How much charge puts FH⁹⁺'s 5gγ level at −225/128?

An electron in ℝ³ has H = −½Δ − λ(9/r_A + 1/r_B) in atomic units, with A and B fixed 0.8 apart. 5gγ is the lowest level with axial angular momentum 4. We enclose the coupling λ at which its energy is −225/128.

Bounds are rounded outwards (lower ones down, upper ones up), and the denominator ⟨P·WP⟩ is rounded down. Gaps come from the printed bounds.

Put ξ = (r_A+r_B)/0.8, η = (r_B−r_A)/0.8 and ψ = (x+iy)⁴e^(−0.75ξ)P(ξ,η), with AB along z. Times 2r_Ar_B, the equation becomes LP = λWP, with W = 8ξ + 6.4η ≥ 1.6 and
LP = −(ξ²−1)(P_ξξ − 1.5P_ξ) − 10ξ(P_ξ − 0.75P) − (1−η²)(P_ηη − 0.5625P) + 10ηP_η.
L is symmetric for the weight [(ξ²−1)(1−η²)]⁴e^(−1.5ξ), under which ξ and η are independent, with ⟨ξ⟩ = 13317/2147, ⟨ξ²⟩ = 90927/2147, ⟨η²⟩ = 1/11, ⟨η⁴⟩ = 3/143, ⟨η⁶⟩ = 1/143 and ⟨η⁸⟩ = 7/2431.

λ is the lowest eigenvalue of this problem, and Temple's bound needs a floor ρ under the second. The values of 1/λ are the eigenvalues of the attraction relative to −½Δ + 225/128. For one charge Z they are (8/15)Z times 1/5 (once), 1/6, 1/7, …, from hydrogen's levels at m = 4. By Weyl's inequality, the sum's second is at most A's second plus B's first. So 1/λ₂ ≤ (24/5)(1/6) + (8/15)(1/5), and ρ = 75/68 will do. Adding the two top ones already gives λ ≥ 15/16.

L acts as
L(1) = 0.5625 + 7.5ξ − 0.5625η²,
L(η) = 10.5625η + 7.5ξη − 0.5625η³,
L(η²) = −2 + 22.5625η² + 7.5ξη² − 0.5625η⁴,
so P = 5 + 3η + η² has LP = 0.8125 + 37.5ξ + 31.6875η + 22.5ξη + 19.75η² + 7.5ξη² − 1.6875η³ − 0.5625η⁴ and WP = 40ξ + 32η + 24ξη + 19.2η² + 8ξη² + 6.4η³.
Then ⟨P·LP⟩/⟨P·WP⟩ ≈ 1266.3178/1345.5315, the mean, is between 0.941128 and 0.941129, so λ ≤ 0.941129. The residual f = LP − 0.94WP is
0.8125 − 0.1ξ + 1.6075η − 0.06ξη + 1.702η² − 0.02ξη² − 7.7035η³ − 0.5625η⁴.
Averaged over η, f² is about 1.071 − 0.1935ξ + 0.01070ξ², and its exact coefficients give ⟨f²⟩ ≤ 0.325. The variance is at most ⟨f²/W⟩/⟨P·WP⟩, and W ≥ 1.6 puts that under 0.325/(1.6×1345.5315) ≤ 0.000151. Temple's bound, mean − variance/(ρ − mean), is λ ≥ 0.941128 − 0.000151/(75/68 − 0.941129) ≥ 0.94019.

Goerisch's device recovers what W ≥ 1.6 wastes: for any polynomial w, ⟨f²/W⟩ ≤ 2⟨fw⟩ − ⟨Ww²⟩ + ⟨(f−Ww)²⟩/1.6. From 0.204 at w = 0, the best w of degrees (0,1) in ξ and η gives 0.152 (λ ≥ 0.940429), (1,2) gives 0.0979 (λ ≥ 0.940678), (1,4) gives 0.0187 (λ ≥ 0.941042), (2,6) gives 0.0109 (λ ≥ 0.941077) and (4,8) gives 0.00869 (λ ≥ 0.941088).

At w = 0, dropping any term but the 5 from 5 + 3η + η² leaves [0.641, 0.948] without 3η and [0.924, 0.942] without η².

Lehmann's method maximizes Temple's bound over all P of given degrees in ξ and η, still with ρ = 75/68. The small w has the same degrees as P, and the large w, which the gap refers to, one more in ξ and two more in η. Each row raises whichever degree turns out to help more.
degrees | λ ≥ (small w) | λ ≥ (large w) | λ ≤ | gap/λ | time
(0,0) | 0.674 | 0.933 | 0.948 | 1.6% | 1 ms
(0,1) | 0.93099 | 0.94055 | 0.94132 | 0.082% | 2 ms
(0,2) | 0.940616 | 0.941063 | 0.941125 | 0.0066% | 3 ms
(1,2) | 0.940971 | 0.941097 | 0.941119 | 0.0023% | 8 ms
(1,3) | 0.9410801 | 0.9411071 | 0.9411158 | 0.00092% | 10 ms
(2,3) | 0.9411060 | 0.9411130 | 0.9411153 | 0.00024% | 30 ms
(3,3) | 0.94111122 | 0.94111447 | 0.94111522 | 8.0×10⁻⁵% | 50 ms
(4,3) | 0.94111249 | 0.94111487 | 0.94111521 | 3.6×10⁻⁵% | 80 ms
(5,3) | 0.94111284 | 0.94111500 | 0.94111521 | 2.2×10⁻⁵% | 0.1 s

By scaling, charges 9 and 1 at the distance 0.8λ have the energy (−225/128)/λ². By the virial theorem, distance times energy falls as they part, so FH⁹⁺ at 0.8 has 5gγ below (−225/128)/0.941116 ≤ −1.867.